Magnetization curves of an Ising model on the bcc lattice, with J₁, J₃ and J₄

The infinite bcc lattice consists of the integer points (x, y, z) with all three coordinates even or all odd, with metric R² = x² + y² + z². Each site has a spin σ = ±1, and H = Σ J σᵢσⱼ, counting each pair once, with couplings labelled by symmetry class.

class | R² | example | pairs per site
1 | 3 | (0,0,0) to (1,1,1) | 4
3 | 8 | (0,0,0) to (2,2,0) | 6
4 | 11 | (0,0,0) to (3,1,1) | 12

Bound the least energy per site E₀ at each magnetization M from 0 to 1/2, for (J₁, J₃, J₄) = (20, 7, 2) and (4, 2, 1).

With spatial averages M = ⟨σ⟩ and C = ⟨σᵢσⱼ⟩, the energy per site is E = 4J₁C₁ + 6J₃C₃ + 12J₄C₄. An inequality that holds in every state of a small cluster can be averaged over all the cluster's symmetry images. That makes it a linear constraint on these moments in any configuration, periodic or not. Below, a, b, c, … are the values on a cluster's sites, in order, and brackets give the classes of their pairs. Coexisting domains of two structures attain the chord between their points (M, E). Kanamori's method proves a chord to be E₀ by writing E minus the chord as a sum of nonnegative terms.

For (20, 7, 2), E = 80C₁ + 42C₃ + 24C₄. A search of periodic cells suggests these structures, with moments (M, C₁, C₃, C₄):
I: σ = −1 only where x ≡ 0 mod 2 (2-site cell, B2 order); (0, −1, 1, −1); E = −62
II: σ = −1 only at (0,0,0), (0,2,0), (0,0,2), with periods (2,2,2), (2,−2,2), (−2,2,2) (8-site cell); (1/4, −1/2, 1/2, −1/2); E = −31
III: σ = −1 only where z ≡ 0 mod 3 (3-site cell, C11b order); (1/3, −1/3, 1/9, 1/9); E = −58/3
IV: σ = −1 only at (0,0,0), with periods (0,2,0), (2,0,2), (2,0,−2) (4-site cell); (1/2, 0, 1/3, 0); E = 14

On the pair a (0,0,0), b (3,1,1) [in class 4], L₁ = ⟨(1−a)(1−b)⟩ = 1 − 2M + C₄ ≥ 0.
On (0,0,0), (1,1,1) [in class 1], L₂ = ⟨(1−a)(1−b)⟩ = 1 − 2M + C₁ ≥ 0.
On the tetrahedron a (−1,1,−1), b (0,0,0), c (2,2,0), d (1,1,1) [ab, bd, cd in class 1; ad, bc in 3; ac in 4], ⟨(a+b+c+d−1)²⟩ = 5 − 8M + 6C₁ + 4C₃ + 2C₄ ≥ 1, as the sum is odd, so L₃ = 2 − 4M + 3C₁ + 2C₃ + C₄ ≥ 0.
Chord I–II is exact, as E − (124M − 62) = 3L₁ + 17L₂ + 21L₃ ≥ 0.
On a (1,1,−1), b (0,0,0), c (2,2,0), d (1,−1,1), e (−1,1,1), f (2,0,2), g (0,2,2) [ab, ac, bd, be, df, eg in 1; ad, ae, bc, bf, bg, cf, cg, de, fg in 3; af, ag, cd, ce, dg, ef in 4], ⟨(a+b+c+d+e+f+g−2)²⟩ = 11 − 28M + 12C₁ + 18C₃ + 12C₄ ≥ 1, so L₄ = 5 − 14M + 6C₁ + 9C₃ + 6C₄ ≥ 0.
Chord II–III is exact, as E − (140M − 66) = 32L₂ + 12L₃ + 2L₄ ≥ 0.
On the octahedron a (1,1,−1), b (2,0,0), c (0,2,0), d (1,−1,1), e (−1,1,1), f (0,0,2) [ab, ac, bd, ce, df, ef in 1; ad, ae, bc, bf, cf, de in 3; af, be, cd in 4], ⟨(a+b+c+d+e+f−3)²⟩ = 15 − 36M + 12C₁ + 12C₃ + 6C₄ ≥ 1, so L₅ = 7 − 18M + 6C₁ + 6C₃ + 3C₄ ≥ 0.
On a cluster of 10 sites, optimized weights (not listed), checked on all 2¹⁰ states, give L₆ = 17 − 44M + 15C₁ + 15C₃ + 9C₄ ≥ 0.
Chord III–IV is exact, as E − (200M − 86) = 38L₂ + 2L₅ + 2L₆ ≥ 0.

So in a field, with energy E − hM, M = 0 for 0 < h < 124, M = 1/4 for 124 < h < 140 and M = 1/3 for 140 < h < 200. A linear program at fixed M also bounds E₀, starting from the range that the one-site moment leaves each term alone (Fréchet's inequalities). The table gives its bound at the M of I, II, III and IV as larger clusters are admitted, and the worst gap there, relative to the 62 by which I beats a random arrangement with the same M, which has E = 0.

M | 0 | 1/4 | 1/3 | 1/2 | gap
each term alone (Fréchet) | −146 | −73 | −146/3 | 0 | 135%
plus L on ≤ 4 sites | −62 | −31 | −62/3 | 0 | 23%
plus L on ≤ 6 sites | −62 | −31 | −62/3 | 14 | 2.2%
plus L on ≤ 7 sites | −62 | −31 | −58/3 | 14 | 0
plus L on ≤ 10 sites | −62 | −31 | −58/3 | 14 | 0

For (4, 2, 1), E = 16C₁ + 12C₃ + 12C₄. The candidates are:
I: M = 0, E = −16
II: M = 1/4, E = −8
IV: M = 1/2, E = 4

On the tetrahedron a (0,0,0), b (2,2,0), c (−1,1,1), d (1,1,3) [ac in 1; ab, cd in 3; ad, bc, bd in 4], ⟨(a+b+c+d−1)²⟩ = 5 − 8M + 2C₁ + 4C₃ + 6C₄ ≥ 1, so L₇ = 2 − 4M + C₁ + 2C₃ + 3C₄ ≥ 0.
Chord I–II is exact, as E − (32M − 16) = 4L₁ + 5L₃ + L₇ ≥ 0.
On a cluster of 13 sites, optimized weights (not listed), checked on all 2¹³ states, give L₈ = 13 − 34M + 9C₁ + 12C₃ + 12C₄ ≥ 0.
Chord II–IV is exact, as E − (48M − 20) = 7L₂ + L₈ ≥ 0.
So M = 0 for 0 < h < 32 and M = 1/4 for 32 < h < 48. At M = 0 the linear program's bound, with Fréchet's inequalities always kept, drops from −16 to −88/5 without L₃ and −248/15 without L₇. No other single L matters there.

The searches whose results were kept took 1 s.